Six quantum particles joined as a network of 6 bonds: bounds from springs

Six distinguishable particles of mass 1 move in the one-dimensional continuum at zero total momentum. They are bonded along 16, 26, 36, 45, 46, 56, and H = Σpᵢ²/2mᵢ + Σ_bonds v(r), with ħ = 1. Bound the ground-state energy E for v = ln r and v = r³.

Bounds are rounded outwards (lower ones down, upper ones up), and the constants in their formulas in the safe direction. Percentages come from the printed numbers.

If the kinetic energy is at least Σap², with each p conjugate to its bond, then E is at least the sum of the lowest levels e(a) of ap² + v. The naive split divides each particle's 1/2m equally among its bonds. Any springs kr²/2 on the bonds give a split that wastes nothing: if their ground state has ⟨r²⟩ = (1/2)D on a bond, then a = kD²/2 and p = Σₗ⟨rₗ·r⟩pₗ/⟨r²⟩ (optimized Hall–Post). In the tables D, a and e are rounded down in turn, and sums count each bond of a row. For k = 1 the normal modes' z = ω² solve (z − 1)³(z − 3)(z − 6) = 0, and are 1, 1, 1, 3, 6, so Σω = ΣD ≈ 7.182.
bonds | naive a | D | a
16, 26, 36 | 1/2 + 1/10 = 3/5 | 1.289897 | 0.831917
45 | 1/4 + 1/4 = 1/2 | 1.154700 | 0.666666
46, 56 | 1/4 + 1/10 = 7/20 | 1.078573 | 0.581659

For v = ln r, scaling gives e(a) ≥ −0.529838 + (ln a)/2. The best springs obey k ∝ 1/D, solved by iteration (0.06 s) and rounded.
bond | naive e | e at k = 1 | tuned k | D | a | e
16 (×3) | −0.7853 | −0.62185 | 0.73 | 1.50031 | 0.82158 | −0.62811
45 | −0.8765 | −0.73258 | 0.93 | 1.18262 | 0.65034 | −0.74497
46 (×2) | −1.0548 | −0.80078 | 1 | 1.09668 | 0.60135 | −0.78413
Summing over bonds gives E ≥ −5.3420 (naive), −4.19969 (k = 1) and −4.19756 (tuned k). Parabolas α + 3.33 kr²/2 that touch v lie above it, so envelope theory gives Σα + (1/2)Σω ≤ −6.1005 + 3.2895 × √3.33, and E ≤ −0.0977. A Gaussian with variances sD has ⟨H⟩ ≤ 0.82237/s + 3 ln s − 3.0264, so E ≤ −3.9089 at s = 0.274. Write it as exp(−ρ²/4s). Any function of this hyperradius ρ sees at most −0.65790∇² + 6 ln ρ − 7.2153 in 5 dimensions, the operator that reproduces those terms, so E ≤ −3.9998. A sum of 50 Gaussians reaches −4.1282 (12 s).
Thus −4.19756 ≤ E ≤ −4.1282. Relative to ⟨T⟩ = 3, the three splits fall short by 40%, 2.4% and 2.3%, and the envelope misses by 134%. Tuning the springs closes 3% of the gap left at k = 1.

For v = r³, scaling gives e(a) ≥ 1.02294 a^(3/5). The best springs obey k ∝ √D, solved by iteration (0.04 s) and rounded.
bond | naive e | e at k = 1 | tuned k | D | a | e
16 (×3) | 0.7529 | 0.916005 | 1 | 1.291645 | 0.834173 | 0.917495
45 | 0.6748 | 0.802038 | 0.96 | 1.184697 | 0.673683 | 0.807092
46 (×2) | 0.5448 | 0.739011 | 0.93 | 1.112492 | 0.575501 | 0.734307
Summing over bonds gives E ≥ 4.0231 (naive), 5.028075 (k = 1) and 5.028191 (tuned k). Parabolas α + 2.02 kr²/2 that touch v lie below it, so envelope theory gives Σα + (1/2)Σω ≥ −0.8386 + 3.5407 × √2.02, and E ≥ 4.1936. A Gaussian with variances sD has ⟨H⟩ ≤ 0.88519/s + 12.831 s^(3/2), so E ≤ 5.0561 at s = 0.292. Functions of its hyperradius see at most −0.70816∇² + 1.0051 ρ³ in 5 dimensions, so E ≤ 5.0441. A sum of 50 Gaussians reaches 5.0335 (3.0 s).
Thus 5.028191 ≤ E ≤ 5.0335. Relative to the best upper bound, the three splits fall short by 20%, 0.11% and 0.11%, and the envelope misses by 17%. Tuning the springs closes 2% of the gap left at k = 1.